Temple's bound by hand for the lowest S level of charges −2, −1, +8 with masses 3, 1, 12

Particles 1, 2 and 3 have charges −2, −1, +8 and masses 3, 1, 12, and move in continuous space. With ħ = 1,
H = p₁²/6 + p₂²/2 + p₃²/24 − 16/r₁ − 8/r₂ + 2/r₁₂,
where r₁ and r₂ are measured from particle 3 and p₃ = −p₁ − p₂.
The S sector has L = 0 and even parity. Its continuum starts at E∞ = −307.2, the 1s energy of the pair (1, 3), whose reduced mass is 2.4. Enclose its lowest level E₁ with a single exponential, relative to the binding energy B = E∞ − E₁.

Bounds are rounded outwards (lower ones down, upper ones up). Gaps and the final percentages come from the printed numbers.

Removing the recoil. Particle 3's kinetic energy and a share of particle 1's attraction form a hydrogenic problem, so p₃²/24 − 3.2/r₁ ≥ −12 × 3.2²/2. That leaves an atom with a fixed centre:
H ≥ H′ = p₁²/6 + p₂²/2 − 12.8/r₁ − 8/r₂ + 2/r₁₂ − 61.44

The next level. Removing the positive term 2/r₁₂ lowers the first levels to −339.2 (1s1s), −315.2 (1s2s) and −310.75… (1s3s). On 1s1s and 1s2s, r₁₂ has the matrix D ≈ [0.1927, −0.06878; −0.06878, 0.7513], and by Cauchy–Schwarz 1/r₁₂ is at least the operator that is D⁻¹ on them and 0 elsewhere (Bazley's projection). Adding 2D⁻¹ to their energies gives [−328.47, 0.98; 0.98, −312.45], with eigenvalues −328.53 and −312.39. 1s3s and the higher states stay put, so, rounding down, E₂ ≥ −312.4. With no level in between, (H − E₁)(H + 312.4) ≥ 0, which is Temple's E₁ ≥ ⟨H⟩ − σ²/(−312.4 − ⟨H⟩) for a state with ⟨H⟩ < −312.4 and variance σ².

An uncorrelated function. Take φ = exp(−38.4r₁ − 5.5r₂), with θᵢ the angle at particle i:
Hφ/φ ≈ −323.585 − 49/(24r₂) + 2/r₁₂ − 17.6 cos θ₃.
Here ⟨1/r₂⟩ = 5.5, ⟨1/r₁₂⟩ ≈ 5.3382 and ⟨cos θ₃⟩ = 0, so ⟨H⟩ ≈ −323.585 − 11.229 + 10.676 = −324.138, which rounds up to −324.13. Also ⟨1/r₁₂²⟩ ≈ 54.088, ⟨1/r₂²⟩ = 60.5, ⟨1/(r₂r₁₂)⟩ ≈ 49.605, ⟨cos² θ₃⟩ = 1/3 and ⟨cos θ₃/r₁₂⟩ ≈ 0.52722. The covariances of 1/r₂, 1/r₁₂ and cos θ₃ are
[30.25, 20.24, 0; 20.24, 25.59, 0.5272; 0, 0.5272, 0.3333].
Weighted by the coefficients in Hφ/φ, the diagonal gives 126.1 + 102.4 + 103.2 and the cross terms −202.4, so σ² ≈ 129.3. Subtracting 129.3/11.73 gives −335.16 ≤ E₁ ≤ −324.13.

A correlated function. Take φ = exp(−38.4r₁ − 5r₂ − 0.4r₁₂):
Hφ/φ ≈ −320.8483 − 31/(12r₂) + 38/(15r₁₂) − 5.12 cos θ₁ − 2 cos θ₂ − 16 cos θ₃.
Here ⟨1/r₂⟩ ≈ 5.3886, ⟨1/r₁₂⟩ ≈ 5.2575, ⟨cos θ₁⟩ ≈ 0.12650, ⟨cos θ₂⟩ ≈ 0.97150 and ⟨cos θ₃⟩ ≈ 0.010120, so ⟨H⟩ ≈ −320.8483 − 13.9206 + 13.3190 − 0.6477 − 1.9430 − 0.1619 = −324.2025, which rounds up to −324.20. The covariances of 1/r₂, 1/r₁₂, cos θ₁, cos θ₂ and cos θ₃ are
[28.81, 19.66, 0.5120, −0.2812, −0.002929; 19.66, 25.07, −0.03343, −0.2567, 0.5120; 0.5120, −0.03343, 0.3297, −0.006686, −0.3174; −0.2812, −0.2567, −0.006686, 0.008949, −0.007323; −0.002929, 0.5120, −0.3174, −0.007323, 0.3336].
Weighted by the coefficients in Hφ/φ, the diagonal gives 192.27 + 160.89 + 8.64 + 0.04 + 85.40 and the cross terms −337.58, so σ² ≈ 109.7. Subtracting 109.7/11.8 gives −333.50 ≤ E₁ ≤ −324.20.

For scale, a separate calculation with 111 Hylleraas terms gives −324.3492 ≤ E₁ ≤ −324.3469, whose upper end gives B ≈ 17.1. These are several choices of exp(−αr₁ − βr₂ + γr₁₂), some tuned on a coarse grid:
choice | α, β, γ | E₁ ≤ | σ² | E₁ ≥ | gap/B
hydrogenic | 38.4, 96/13, 0 | −322.675 | 277.86 | −349.72 | 1.6
tuned for ⟨H⟩ at γ = 0 | 38.4, 5.5, 0 | −324.13 | 129.3 | −335.16 | 0.65
tuned for Temple at γ = 0 | 38.4, 5.5, 0 | −324.13 | 129.3 | −335.16 | 0.65
tuned for ⟨H⟩ | 38.4, 5, −0.75 | −324.27 | 126.3 | −334.92 | 0.62
tuned for Temple | 38.4, 5, −0.4 | −324.20 | 109.7 | −333.50 | 0.54
exact cusps | 38.4, 96/13, 1.5 | −323.06 | 589 | −378.4 | 3.2

One more term, ψ = (1 + t f) exp(−38.4r₁ − 5r₂ − 0.4r₁₂), with t chosen for the lower bound:
f | t | E₁ ≤ | σ² | E₁ ≥ | gap/B
r₁₂² | −0.49 | −324.26 | 101.2 | −332.80 | 0.50
r₁r₂ cos θ₃ | 1.5 | −324.24 | 88.85 | −331.75 | 0.44
r₂² | 6.8 | −320.74 | 73.6 | −329.57 | 0.52
The table leaves out f = r₁₂, (r₁ − r₂)², r₁r₂, r₁, r₂ and (r₁₂ − r₂), each of which removes under 3% of the lower bound's error. For f = r₂², in Lehmann's form, E₁ ≥ −312.4 + ‖(H + 312.4)ψ‖²/⟨ψ|H + 312.4|ψ⟩ ≈ −312.4 − (248.99 + 25.332t + 2.1273t²)/(11.802 + 2.2735t + 0.065244t²), which at t = 6.8 is at least −329.57.

Measured from −324.3469, that function's upper bound is 21% of B higher and its lower bound 31% lower, against 87% without repulsion. Bazley's small matrix itself gives E₁ ≥ −328.6, which is 25% lower, and so beats every Temple bound from these one- and two-term functions.